A donor in a parabolic well and a parallel magnetic field

The confinement has ω_x = 0.25, and B = 0.5 lies along z. In effective atomic units and without spin, H = ½(p + A)² + 0.03125x² − 1/r, with A = (0, ½x, 0). Enclose E, the lowest level with odd parity under (x, y) → (−x, −y) and even parity under z → −z, in the 3D continuum.

Bounds, including intermediate ones, are rounded outwards (lower ones down, upper ones up). Gaps and percentages come from the printed numbers.

Expanded, H = H₀ − 1/r with H₀ = ½p² + (5/32)x² + ½x p_y. Its normal modes have Ω⁴ − 0.3125Ω² = 0, or Ω = 0 and 0.5590, and motion along z is free. So its spectrum in the sector starts at E₀ ≈ 0.2795.

By the diamagnetic inequality, 0.49(p + A)² − 1/r ≥ −0.5/0.98. The rest of H is at least 0.0183, so E ≥ −0.4920. Giving 0.095p² to the attraction puts its level n = 2 at −0.125/0.19. Then H₀ − 0.095p² has Ω⁴ − 0.253125Ω² = 0, or Ω = 0 and 0.5031, so it's at least 0.2515. Together, E ≥ −0.4064. From above, the trial function r e^(−λr) with nℓ, m = 2p, −1 has ⟨H⟩ = 0.5λ² − 0.5λ − 0.25 + 0.46875/λ², and λ = 1.1 gives E ≤ 0.1924.

To prove E ≥ ε, show that H − ε has no negative eigenvalue. For a share t of the kinetic energy, write H − ε = [t(p² + λ²)/2 − 1/r] + W. The bracket is diagonal in the Sturmians, which are Coulomb functions with the common exponent λ and ⟨1/r⟩ = 1. Its entries are tλn − 1, with n = radial nodes + ℓ + 1, so only the first few are negative. If W ≥ 0, then W ≥ WP(PWP)⁻¹PW for any projector P (Aronszajn), and with P on a few Sturmians that leaves a finite matrix.

Now P takes all Sturmians with n ≤ N. The upper bound is Rayleigh–Ritz's in the same shells, with its own λ, and both are checked in interval arithmetic.
N | functions | λ | t | lower | upper | gap/binding | seconds, given λ
2 | 2 | 2 | 0.193 | −0.15 | 0.13 | 0.90 | 0.02
3 | 4 | 1.8 | 0.2 | −0.075 | 0.08 | 0.50 | 0.01
4 | 10 | 1.8 | 0.19 | −0.057 | 0.009 | 0.21 | 0.02
6 | 28 | 1.8 | 0.18 | −0.042 | −0.0204 | 0.070 | 0.02
8 | 60 | 1.8 | 0.177 | −0.0345 | −0.0277 | 0.022 | 0.05
11 | 140 | 1.8 | 0.175 | −0.0314 | −0.02970 | 0.0055 | 0.1
15 | 336 | 1.8 | 0.175 | −0.03017 | −0.030026 | 4.7e-4 | 0.7
17 | 480 | 2 | 0.14 | −0.030088 | −0.030044 | 1.4e-4 | 0.7
With E₀ ≈ 0.2795085, the binding energy obeys 0.309552 ≤ E₀ − E ≤ 0.309597, and relative gaps use its lower end. The earlier lower bounds fall short of the best upper one by 149% (diamagnetic inequality) and 122% (shared kinetic energy). For a host like InAs (mass 0.023, permittivity 15) the energy unit is 2.78 meV, so this level lies about 0.861 meV below E₀ at 0.276 T.

Keeping only the lowest angular momenta, at N = 11 and the same λ, with t searched afresh:
max ℓ | its weight in ψ at N = 17 (uncertified) | lower | upper
1 | 0.8927 | −0.066 | 0.047
3 | 0.0941 | −0.043 | −0.014
5 | 0.0112 | −0.0352 | −0.0262
7 | 0.0017 | −0.0323 | −0.0290

The best Ritz function's moments (uncertified), with the first trial's in brackets, are ⟨1/r⟩ ≈ 0.445 (0.550), ⟨x²⟩ ≈ 1.78 (2.48), ⟨y²⟩ ≈ 3.93 (2.48), ⟨z²⟩ ≈ 2.56 (1.24) and ⟨L_z⟩ ≈ −0.566 (−1.00).

Other levels, bounded the same way:
sector | level | lower | upper | level − E ≥ | ≤
even m, even in z | 1 | −0.42556 | −0.42555 | −0.39552 | −0.39546
even m, odd in z | 1 | 0.06440 | 0.06516 | 0.09444 | 0.09525
odd m, odd in z | 1 | 0.1415 | 0.1475 | 0.1715 | 0.1776

Varying a factor on the confining frequencies:
factor | E₀ | binding at least | at most
0.3 | 0.2528 | 0.344 | 0.360
0.7 | 0.2649 | 0.32611 | 0.32626
1 | 0.2795 | 0.30955 | 0.30960
1.4 | 0.3052 | 0.28837 | 0.28868